CN¹²⁺ at a bond length of 0.15: a lower bound from the local energy of a combination of Slater functions

An electron moves around these fixed nuclei, with positions (x, y, z) in bohr:
  1: charge 7 at (0, 0, −0.058)
  2: charge 6 at (0, 0, 0.092)
E is the ground-state energy. In atomic units, without the constant repulsion between the nuclei, H = −∇²/2 + V, where V is the sum over the nuclei of −(charge)/(distance from the nucleus). Write Δ for ∇².
A variational calculation with many Gaussians gives E ≈ −61.99 (computed). The task is to prove a lower bound without a basis set.

Terms that are alike share a coefficient, and are written as sums:
  Σ is over all the nuclei
  Σ_A is over nucleus 1
  Σ_B is over nucleus 2
  Σ_K is over the pair (1, 2), 0.15 apart
Inside a sum, a is the electron's distance from the first nucleus and b from the second. So |∇a| = 1 and Δa = 2/a, and c = ∇a·∇b is the cosine of the angle between the directions to the two nuclei. Also r² = x² + y² + z².

For a positive function P, which may have cusps but no kink across a surface, the local energy of φ = P is
  W = Hφ/φ = V − ΔP/(2P).
For any state ψ, integration by parts gives ⟨ψ|H − W|ψ⟩ = ∫|∇ψ − ψ∇φ/φ|²/2 ≥ 0, so E ≥ inf W (Barta's inequality). If P is a linear combination of fixed functions, W ≥ a given bound is one linear constraint on the coefficients for each point, so the best bound comes from linear programs, and needs no integrals. Only a few constraints are active. Adding a multiple of f to P changes W at the rate ((V − W)f − Δf/2)/P. The sum of these rates, weighted by the active constraints' Lagrange multipliers, is the rate at which the best bound starts to change, so it gives the coefficient's sign. The exception is an f that outgrows P far away, as a negative coefficient would then make P negative. Limits are for ε → 0⁺. Where W diverges, the constraint is that its leading coefficient is not negative, and the rates are those of that coefficient. The rates use the printed coefficients. Multipliers and optimized values are only computed. The multipliers add up to 1, apart from those where W diverges, and negligible ones are left out. “Proved” means that P > 0 and W ≥ the bound were verified for all configurations by interval arithmetic on boxes, with 1/r as a coordinate far away, and with each pole bounded through its coefficient. Proved bounds are rounded down, and the gaps and their percentages come from the bounds and E as printed.

Far away, W tends to −k²/2 if P falls off as exp(−kr), so the bound can only approach E if k ≤ √(−2E) ≈ 11.1. Start with equal orbitals on all the nuclei, P = Σ(exp(−10a)). At a nucleus, W has a pole with coefficient 10/P minus the charge. For one nucleus of each kind:
  nucleus 1: P ≈ 1.223, coefficient 1.177
  nucleus 2: P ≈ 1.223, coefficient 2.177
No pole is negative, and E ≥ −91 is proved, which leaves a gap of 29 to the computed E. W is lowest at (0, 0, 0.01), 0.068 from nucleus 1, which is constraint (1).

Each new term comes from a scan of simple ones, with exponents and constants sized from the variational calculation. Every candidate in turn is added, with all the coefficients roughly optimized, and is set aside if that fails or makes them very large. One of the rest is picked by how close its bound comes to the computed E, with a penalty for a long formula. The other candidates shown are sampled afterwards, favouring those that gain, but leaving out any that beat it or nearly tie. Pairs of the candidates shown are tried too, though some may be skipped. A pair is kept only if it looks clearly better than those tried that include the term picked and have no tiny coefficient. The search also tries dropping a term that it added earlier. These tries are reported only when they are adopted.

Round 1. About 60 candidates are tried for a term βf, including these:
  f = z exp(−10√(0.05 + r²))/(0.05 + r²), Δf = (−50z/((0.05 + r²)√(0.05 + r²)) − 10z/(0.05 + r²)² + 100r²z/(0.05 + r²)² + 50r²z/((0.05 + r²)²√(0.05 + r²)) + 8r²z/(0.05 + r²)³) exp(−10√(0.05 + r²)).
  f = Σ_K(exp(−7.5a − 7.5b)), Δf = Σ_K((−15/a − 15/b + 112.5(1 + c)) exp(−7.5a − 7.5b)).
  f = Σ_K(exp(−5a − 5b)), Δf = Σ_K((−10/a − 10/b + 50 + 50c) exp(−5a − 5b)).
  f = Σ_A(exp(−10a)), Δf = Σ_A((100 − 20/a) exp(−10a)).
  f = Σ_K((a + b) exp(−5a − 5b)), Δf = Σ_K((2/a + 2/b − 40 − 10a/b − 10b/a + 50a + 50b − 20c + 50ac + 50bc) exp(−5a − 5b)). It outgrows P far away, so β ≥ 0.
With all the coefficients optimized again:
  f | rate at (1) | best β | bound
  z exp(−10√(0.05 + r²))/(0.05 + r²) | 2.8 | 0.69 | −90.0
  Σ_K(exp(−7.5a − 7.5b)) | 40 | 1.2 | −70.5
  Σ_K(exp(−5a − 5b)) | 25 | 1.4 | −73.3
  Σ_A(exp(−10a)) | 6.2 | 0.23 | −90.0
  Σ_K((a + b) exp(−5a − 5b)) | −9.7 | no gain (meaning under about 1% of what is left to gain)
Some of their pairs, including the one that looked best, as βf + γg:
  f | g | best β, γ | bound
  z exp(−10√(0.05 + r²))/(0.05 + r²) | Σ_K(exp(−7.5a − 7.5b)) | −0.033, 1.2 | −70.5
  Σ_K(exp(−7.5a − 7.5b)) | Σ_K(exp(−5a − 5b)) | 0.86, 1.2 | −67.2
  Σ_K(exp(−5a − 5b)) | Σ_A(exp(−10a)) | 3.2, 0.68 | −64.8
  Σ_K(exp(−7.5a − 7.5b)) | Σ_A(exp(−10a)) | 1.4, 0.31 | −70.2
Keep Σ_K(exp(−5a − 5b)) and Σ_A(exp(−10a)), so that P = Σ(exp(−10a)) + β Σ_K(exp(−5a − 5b)) + γ Σ_A(exp(−10a)).
With γ = 0.67 and β = 3.2, E ≥ −64.9 is proved, which leaves a gap of 2.9.
At the optimum, the active constraints are:
  (1) (0.06, 0, −0.03), 0.066 from nucleus 1: multiplier 0.71
  (2) (0.05, 0, 0.09), 0.050 from nucleus 2: multiplier 0.29

Round 2. About 55 candidates are tried for a term δf, including these:
  f = Σ_K(ab exp(−7.5a − 7.5b)), Δf = Σ_K((2a/b + 2b/a − 15a(2 + c) − 15b(2 + c) + 2c + 112.5ab(1 + c)) exp(−7.5a − 7.5b)).
  f = z² exp(−10√(0.05 + r²))/(0.05 + r²), Δf = (2/(0.05 + r²) − 70z²/((0.05 + r²)√(0.05 + r²)) − 14z²/(0.05 + r²)² + 100r²z²/(0.05 + r²)² + 50r²z²/((0.05 + r²)²√(0.05 + r²)) + 8r²z²/(0.05 + r²)³) exp(−10√(0.05 + r²)).
  f = exp(−15√(0.05 + r²)), Δf = (225r²/(0.05 + r²) + 15r²/((0.05 + r²)√(0.05 + r²)) − 45/√(0.05 + r²)) exp(−15√(0.05 + r²)).
  f = z exp(−10√(0.02 + r²))/(0.02 + r²), Δf = (−50z/((0.02 + r²)√(0.02 + r²)) − 10z/(0.02 + r²)² + 100r²z/(0.02 + r²)² + 50r²z/((0.02 + r²)²√(0.02 + r²)) + 8r²z/(0.02 + r²)³) exp(−10√(0.02 + r²)).
  f = Σ_K(exp(−10a)/(0.5 + b)), Δf = Σ_K((−20/(a(0.5 + b)) + 100/(0.5 + b) − 2/(b(0.5 + b)²) + 20c/(0.5 + b)² + 2/(0.5 + b)³) exp(−10a)).
  f = z exp(−10√(0.05 + r²))/(0.05 + r²).
With all the coefficients optimized again:
  f | rates at (1), (2) | weighted sum | best δ | bound
  Σ_K(ab exp(−7.5a − 7.5b)) | −0.075, −0.16 | −0.10 | −22 | −63.77
  z² exp(−10√(0.05 + r²))/(0.05 + r²) | −0.66, −0.021 | −0.47 | −1.8 | −64.18
  exp(−15√(0.05 + r²)) | −0.0080, −0.40 | −0.12 | −1.2 | −64.68
  z exp(−10√(0.02 + r²))/(0.02 + r²) | −24, 23 | −10 | −0.0066 | −64.74
  Σ_K(exp(−10a)/(0.5 + b)) | 8.8, −11 | 3.1 | 0.55 | −64.03
  z exp(−10√(0.05 + r²))/(0.05 + r²) | −2.2, 2.8 | −0.75 | no gain
Keep Σ_K(ab exp(−7.5a − 7.5b)), so that P = Σ(exp(−10a)) + β Σ_K(exp(−5a − 5b)) + γ Σ_A(exp(−10a)) + δ Σ_K(ab exp(−7.5a − 7.5b)).
With δ = −20, γ = 0.76 and β = 4, E ≥ −63.79 is proved, which leaves a gap of 1.8.
At the optimum, the active constraints are:
  (1) (0.1, 0, −0.04), 0.10 from nucleus 1: multiplier 0.73
  (2) (0.06, 0, 0.14), 0.077 from nucleus 2: multiplier 0.27

Round 3. So far k = 10. Try other values in P = Σ(exp(−ka)) + β Σ_K(exp(−0.5ka − 0.5kb)) + γ Σ_A(exp(−ka)) + δ Σ_K(ab exp(−7.5a − 7.5b)), optimizing the coefficients for each:
  k = 8: −68.03
  k = 8.9: −65.14
  k = 9.6: −64.07
  k = 11: −63.83
  k = 10: −63.77
So k stays at 10.

Round 4. About 55 candidates are tried for a term ηf, including these:
  f = exp(−15√(0.05 + r²)).
  f = Σ_A(a³ exp(−10a)), Δf = Σ_A((12a − 80a² + 100a³) exp(−10a)). It outgrows P far away, so η ≥ 0.
  f = exp(−15√(0.02 + r²)), Δf = (225r²/(0.02 + r²) + 15r²/((0.02 + r²)√(0.02 + r²)) − 45/√(0.02 + r²)) exp(−15√(0.02 + r²)).
  f = Σ_B(a exp(−30a)), Δf = Σ_B((2/a − 120 + 900a) exp(−30a)).
With all the coefficients optimized again:
  f | rates at (1), (2) | weighted sum | best η | bound
  exp(−15√(0.05 + r²)) | 0.30, −0.10 | 0.19 | 6.0 | −63.02
  Σ_A(a³ exp(−10a)) | −0.058, −0.031 | −0.051 | no gain
  exp(−15√(0.02 + r²)) | 1.1, −0.54 | 0.66 | 1.3 | −63.26
  Σ_B(a exp(−30a)) | −0.10, 0.54 | 0.073 | 0.62 | −63.74
Keep exp(−15√(0.05 + r²)), so that P = Σ(exp(−10a)) + β Σ_K(exp(−5a − 5b)) + γ Σ_A(exp(−10a)) + δ Σ_K(ab exp(−7.5a − 7.5b)) + η exp(−15√(0.05 + r²)).
With η = 6, δ = −30, γ = 0.58 and β = 2.9, E ≥ −63.05 is proved, which leaves a gap of 1.1.
At the optimum, the active constraints are:
  (1) (0.11, 0, 0.13), 0.12 from nucleus 2: multiplier 0.67
  (2) (0.05, 0, −0.03), 0.057 from nucleus 1: multiplier 0.33

Round 5. About 50 candidates are tried for a term ζf, including these:
  f = Σ_B(exp(−15a)), Δf = Σ_B((225 − 30/a) exp(−15a)).
  f = Σ_B(a² exp(−15a)), Δf = Σ_B((6 − 90a + 225a²) exp(−15a)).
  f = Σ_K(exp(−10a)/(0.5 + b)).
  f = Σ_K(exp(−5a − 10b)), Δf = Σ_K((−10/a − 20/b + 125 + 100c) exp(−5a − 10b)).
  f = Σ_A(a² exp(−15a)), Δf = Σ_A((6 − 90a + 225a²) exp(−15a)).
With all the coefficients optimized again:
  f | rates at (1), (2) | weighted sum | best ζ | bound
  Σ_B(exp(−15a)) | −0.70, −5.9 | −2.4 | −0.18 | −62.53
  Σ_B(a² exp(−15a)) | 0.071, −0.048 | 0.032 | 8.6 | −62.73
  Σ_K(exp(−10a)/(0.5 + b)) | −4.45, 11.5 | 0.81 | 0.38 | −62.70
  Σ_K(exp(−5a − 10b)) | −1.2, 0.17 | −0.75 | −0.35 | −62.77
  Σ_A(a² exp(−15a)) | 0.017, −0.20 | −0.055 | −8.5 | −62.58
Keep Σ_B(exp(−15a)), so that P = Σ(exp(−10a)) + β Σ_K(exp(−5a − 5b)) + γ Σ_A(exp(−10a)) + δ Σ_K(ab exp(−7.5a − 7.5b)) + η exp(−15√(0.05 + r²)) + ζ Σ_B(exp(−15a)).
With ζ = −0.18, η = 6, δ = −33, γ = 0.35 and β = 2.52, E ≥ −62.55 is proved, which leaves a gap of 0.56.

In all, P = Σ(exp(−10a)) + 2.52 Σ_K(exp(−5a − 5b)) + 0.35 Σ_A(exp(−10a)) − 33 Σ_K(ab exp(−7.5a − 7.5b)) + 6 exp(−15√(0.05 + r²)) − 0.18 Σ_B(exp(−15a))
gives E ≥ −62.55. The gap is 0.90% of the binding energy, −E.